A strict-correlation bound on the ground state of three electrons hopping on 12 sites of a honeycomb lattice

A finite lattice model has three spin-polarized electrons, at most one per site. Along two unit vectors at 60°, the sites are A (1,0), B (0,1), C (2,1), D (0,2), E (1,2), F (1,3), G (2,3), H (0,4), J (2,4), K (3,4), L (0,5), M (3,5):

   A
  B   C
   D E
      F G
     H   J K
      L     M

The Coulomb pair energy 120/r is rounded to w = 120, 69, 60, 45, 40, 35, 33, 30, 28, 26, 23, 23, 20, 19 at squared distances r² = 1, 3, 4, 7, 9, 12, 13, 16, 19, 21, 27, 28, 37, 39. A neutralizing background, −(1/4)Σ_j w_ij, gives the rounded site energies v = A −130, B −148, C −157, D −170, E −195, F −200, G −181, H −172, J −170, K −145, L −145, M −115. With n_i counting the particles on site i, the Hamiltonian is Ĥ = T + Σ v_i n_i + W, where W is the total repulsion and T hops with amplitude −t = −10 along the bonds AB, BD, CE, DE, EF, FG, FH, GJ, HL, JK, KM. E₀ is its lowest eigenvalue.

Bounds are rounded outwards (lower ones down, upper ones up). Gaps come from the printed numbers.

The pair energies are
    B  C   D   E   F   G   H   J   K   L   M
A 120 69  69  60  40  33  33  26  23  26  19
B     60 120  69  45  35  40  28  23  30  20
C         69 120  69  60  45  40  33  35  26
D            120  69  45  60  35  28  40  23
E                120  69  69  45  35  45  28
F                    120 120  69  45  69  35
G                         69 120  69  60  45
H                             60  40 120  33
J                                120  69  69
K                                     45 120
L                                         40

Upper bounds. Without hopping, the best configuration (list of occupied sites) is BFK, with repulsion 45 + 23 + 45 = 113 and site energy −493, so E₀ ≤ −380. A trial vector from diagonalizing 220 states gives E₀ ≤ −412.60, with ⟨n⟩ = A 0.13, B 0.61, C 0.01, D 0.23, E 0.15, F 0.67, G 0.06, H 0.15, J 0.37, K 0.54, L 0.01, M 0.07. Gaps are relative to the 32.60 that hopping gains.

Lower bounds. For any potential u, Ĥ = (T + Σ (v_i + u_i) n_i) + (W − Σ u_i n_i). The first part describes free fermions, and is at least the sum of its lowest filled levels, which are rounded down here. The second is classical, and is at least its minimum over the 220 configurations.
1. Take u = 0. The filled levels sum to −213.09 − 196.07 − 184.59 = −593.75. The classical minimum is 85, at AHM (tied with ALM). So E₀ ≥ −508.75 (gap 295%).
2. Take u = −v, which leaves bare hopping. The filled levels sum to −21.68 − 16.62 − 14.15 = −52.45. The classical minimum is 113 − 493 = −380, at BFK. So E₀ ≥ −432.45 (gap 61%).
3. Take the mean field of the trial occupations, Σ_{j≠i} w_ij ⟨n_j⟩, rounded and shifted: u = (39, 0, 54, 72, 95, 28, 106, 68, 51, 6, 41, 29). The filled levels sum to −175.80 − 151.59 − 144.80 = −472.19. The classical minimum is 113 − 207 = −94, at DGM. So E₀ ≥ −566.19 (gap 471%).
4. Maximize over u, which is Kohn–Sham theory with the strictly correlated functional, and round: u = (18, 29, 49, 58, 77, 77, 69, 60, 50, 21, 32, 0). The filled levels sum to −139.70 − 135.98 − 130.83 = −406.51. The classical minimum is 131 − 145 = −14, at AEJ (tied with 9 others). So E₀ ≥ −420.51 (gap 24%).

Before u is rounded, mixtures of the free ground states and of the classical minima share one density, A 0.13, B 0.48, C 0.03, D 0.26, E 0.30, F 0.53, G 0.15, H 0.13, J 0.32, K 0.53, L 0.03, M 0.12 (uncertified; rounding makes them total 3.01). The determinant of the filled levels is itself a trial state, with energy at most −405.7. The gap of 7.91 has two sources: the trial vector lies 3.14 above step 4's sum of levels and 4.77 above its classical minimum. Eight of the vector's likeliest configurations are
configuration | repulsion W | Σu | W − Σu above its minimum | probability
BFK | 45 + 23 + 45 = 113 | 127 | 0 | 0.234
BFJ | 45 + 28 + 69 = 142 | 156 | 0 | 0.146
DFK | 69 + 28 + 45 = 142 | 156 | 0 | 0.094
DFJ | 69 + 35 + 69 = 173 | 185 | 2 | 0.049
BEJ | 69 + 28 + 45 = 142 | 156 | 0 | 0.046
AFK | 40 + 23 + 45 = 108 | 116 | 6 | 0.045
BHK | 40 + 23 + 40 = 103 | 110 | 7 | 0.040
BEK | 69 + 23 + 35 = 127 | 127 | 14 | 0.036

Changing the hopping, with u optimized anew and each gap relative to that hopping's gain:
t | E₀ ≥, with u = 0 | E₀ ≥, best u | E₀ ≤ | gap
2 | −491.8 | −383.67 | −382.42 | 52%
8 | −502.8 | −410.50 | −403.77 | 28%
10 | −508.8 | −420.51 | −412.60 | 24%
20 | −547.7 | −471.80 | −460.65 | 14%
80 | −842.7 | −785.24 | −770.26 | 3.8%
200 | −1466.0 | −1414.19 | −1398.11 | 1.6%